Quantum Max Cut on a graph with 7 vertices and 12 edges

On 7 qubits, hᵢⱼ = (1 − SWAPᵢⱼ)/2 projects on a singlet. Bound the top eigenvalue λ of Σ hᵢⱼ over the 12 edges 1–2, 1–5, 2–3, 2–6, 2–7, 3–4, 3–6, 4–5, 4–7, 5–6, 5–7, 6–7.

Bounds are rounded outwards (lower ones down, upper ones up). Percentages come from the printed bounds, and the share of λ that the matching achieves is rounded down.

Any state's score bounds λ from below. A maximum cut, {1,4,6,7} | {2,3,5}, misses 2–3, 4–7, 6–7, and scores 9/2 as a product state. Singlets on the matching 2–7, 3–4, 5–6 leave 1/4 on the other edges, and score 3 + 9/4 = 5.25.

From above, a star of d edges has Σh ≤ (d+1)/2, so the positive parts of 2⟨h⟩ − 1 form a fractional matching. Its dual, yᵢ + yⱼ ≥ 1 with y = 1/2 on every vertex, gives λ ≤ (12 + 3.5)/2 = 7.75.

Squares of Hermitian operators are nonnegative, and expand by h² = h and {hᵢⱼ, hᵢₖ} = (hᵢⱼ + hᵢₖ − hⱼₖ)/2. Images are under (2 5)(3 4)(6 7).
  (3 − 2(h₁₂ + h₁₅))² = 9 − 6(h₁₂ + h₁₅) − 2h₂₅, weight 57
  (10 − 5(h₁₂ + h₂₇) − 4(h₂₃ + h₂₆))² = 100 − 42.5(h₁₂ + h₂₇) − 36(h₂₃ + h₂₆) − 10(h₁₃ + h₁₆ + h₃₇ + h₆₇) − 12.5h₁₇ − 8h₃₆, weight 10, 2 images
  (9 − 4h₂₃ − 5(h₃₄ + h₃₆))² = 81 − 36h₂₃ − 42.5(h₃₄ + h₃₆) − 10(h₂₄ + h₂₆) − 12.5h₄₆, weight 9, 2 images
  (6 − 2h₂₆ − 3(h₃₆ + h₅₆ + h₆₇))² = 36 − 11h₂₆ − 15(h₃₆ + h₅₆ + h₆₇) − 3(h₂₃ + h₂₅ + h₂₇) − 4.5(h₃₅ + h₃₇ + h₅₇), weight 19, 2 images
  (3 − 2(h₂₃ + h₂₆ + h₃₆))² = 9 − 6(h₂₃ + h₂₆ + h₃₆), weight 4, 2 images
The weighted sum is ≥ 0, with constant 57×9 + 2×10×100 + 2×9×81 + 2×19×36 + 2×4×9 = 5411. Dropping non-edges, each coefficient of −h should reach 768:
  1–2, 1–5: 57×6 + 10×42.5 = 767, short by 1 each
  2–3, 4–5: 10×36 + 9×36 + 19×3 + 4×6 = 765, short by 3 each
  2–6, 5–7: 10×36 + 9×10 + 19×11 + 19×4.5 + 4×6 = 768.5
  2–7, 5–6: 10×42.5 + 19×3 + 19×15 = 767, short by 1 each
  3–4: 2×9×42.5 = 765, short by 3
  3–6, 4–7: 10×8 + 9×42.5 + 19×15 + 4×6 = 771.5
  6–7: 2×10×10 + 2×19×15 = 770
Since h ≤ 1, λ ≤ (5411 + 13)/768 = 7.0625.

Diagonalization certifies 6.41373 ≤ λ ≤ 6.41374. Measured from the lower end, the stars are 21% off and these squares 10%. At level k of a hierarchy, a semidefinite program finds the best sum of squares of degree-k polynomials in Paulis or swaps:
  Pauli level 1 (12 moments): λ ≤ 8.8178, 37% off
  swap level 1 (69 moments): λ ≤ 6.6141, 3.1% off
  Pauli level 2 (69 moments): λ ≤ 6.5232, 1.7% off
  swap level 2 (125 moments, 0.5 s): λ ≤ 6.41374, <0.001% off

Uncertified ⟨h⟩ at swap level 1 (in brackets, the top eigenstate), for one edge of each symmetry class: 0.69 (0.61) on 1–2, 0.43 (0.52) on 2–3, 0.32 (0.34) on 2–6, 0.66 (0.71) on 2–7, 0.75 (0.73) on 3–4, 0.62 (0.51) on 3–6, 0.41 (0.30) on 6–7. The relaxation puts 7.765 on the 21 pairs within {1…7}, where a total spin ≥ 1/2 allows (7 − 1)(7 + 3)/8 = 7.5. That constraint alone gives 6.4570, closing 78% of the gap.

Total spin 7/2 scores 0. For each lower total spin S, the top eigenvalue, and its bound from swap level 1 with ⟨hS²⟩ = S(S+1)⟨h⟩ imposed:
  S = 5/2, irrep [6,1], dimension 7 − 1 = 6: x/2 ≈ 2.956, where x³ − 11x² + 36x − 35 = 0; bound 2.957
  S = 3/2, irrep [5,2], dimension 21 − 7 = 14: 5.129; bound 5.185
  S = 1/2, irrep [4,3], dimension 35 − 21 = 14: 6.414; bound 6.449
Only S = 1/2 has a bound reaching λ.

By the printed squares alone, the matching achieves 5.25/7.0625 ≥ 74.3% of λ.